The first electron miniband of a nonpolar ZnO/MgZnO superlattice with four layers in 6.5 nm

At zero in-plane momentum, an electron's envelope u(z) has H = −(d/dz) p (d/dz) + V, with p = (38.1/m) meV nm² for a relative mass m. These model layers repeat without end:

layer | material | d (nm) | V (meV) | m
1 | Mg0.3Zn0.7O | 0.5 | 420 | 0.3
2 | ZnO | 3 | 0 | 0.24
3 | Mg0.3Zn0.7O | 0.5 | 420 | 0.3
4 | ZnO | 2.5 | 0 | 0.24

Enclose miniband 1 for all Bloch vectors, in meV.

All bounds are rounded outwards (lower ones down, upper ones up). Widths, gaps and percentages come from the printed bounds.

A free (Neumann) cut lets u jump, so it can only lower the levels. A hard (Dirichlet) one forces u = 0, and can only raise them. Neither leaves any dependence on the Bloch vector. Cutting all four interfaces leaves boxes with levels V + p(jπ/d)², from j = 0 if free and j = 1 if hard. Here p ≈ 127.0, 158.75, 127.0, 158.75 and pπ²/d² ≈ 5014, 174.1, 5014, 250.7. Rounded outwards, the free levels start 0, 0 and the hard ones 175, 251.

Cutting through the middles of layers 1 and 3 leaves two wells.

between layers | lowest free levels ≥ | lowest hard levels ≤
1 and 3 | 45.5, 230.3 | 122.1, 489.8
3 and 1 | 55.7 | 165.0

Sorted, these put miniband 1 in [45.5, 122.1] and miniband 2 above 55.7, which doesn't separate them.

Each level is certified by a count. A layer's solution with end values u and w gives ⟨H − E⟩ = a(u² + w²) − 2buw, where q = √(|E − V|/p), a = pq cot qd and b = pq/sin qd (hyperbolic if E < V). Adding these forms gives an exact Schur complement, a cyclic matrix in which neighbouring interfaces couple by −b (the last by +b if u is antiperiodic). So the levels below E number Σ ⌊qd/π⌋, over layers with E > V, plus that matrix's negative pivots (Wittrick–Williams).

By Floquet theory the bottom of miniband 1 is the first periodic level. At E = 49.7, with p and q unrounded in the later columns:

layer | E − V | q | qd | a | b
1 | −370.3 | 1.7076 | 0.854 | 312.91 | 225.58
2 | 49.7 | 0.5595 | 1.679 | −9.61 | 89.34
3 | −370.3 | 1.7076 | 0.854 | 312.91 | 225.58
4 | 49.7 | 0.5595 | 1.399 | 15.43 | 90.15

From the interface before layer 1, the diagonal is 328.34, 303.30, 303.30, 328.34 and the corner entry −90.15. These rounded entries have pivots 328, 148, 249, 0.72, of the same signs as the exact ones, so the count is 0 + 0 = 0 and the bottom is above 49.7.

The top of miniband 1 is the first antiperiodic level. At E = 74.8:

layer | E − V | q | qd | a | b
1 | −345.2 | 1.6487 | 0.824 | 309.08 | 227.36
2 | 74.8 | 0.6864 | 2.059 | −57.91 | 123.40
3 | −345.2 | 1.6487 | 0.824 | 309.08 | 227.36
4 | 74.8 | 0.6864 | 1.716 | −15.94 | 110.13

From the interface before layer 1, the diagonal is 293.14, 251.17, 251.17, 293.14 and the corner entry 110.13. These rounded entries have pivots 293, 74.8, 47.7, −2.7, of the same signs as the exact ones, so the count is 0 + 1 = 1 and the top is below 74.8.

Bisecting on the same count gives the levels for each choice of cut:

cut at | bottom ≥ | top ≤ | excess over the last row's width | time
every interface | 0 | 175 | 601% | –
every barrier | 45.5 | 122.1 | 207% | 0.1 s
middle of layer 1 only | 49.3 | 80.0 | 23% | 62 ms on average
middle of layer 2 only | 49.7 | 89.7 | 60% | –
middle of layer 3 only | 49.3 | 80.0 | 23% | –
middle of layer 4 only | 49.76 | 74.71 | none to these digits | –
no cut | 49.76 | 74.71 | – | 47 ms

With no cut, the bottom is also at most 49.77 and the top at least 74.70, so the width lies in [24.93, 24.95]. Miniband 2 starts in [89.69, 89.70], so the gap above lies in [14.98, 15.00].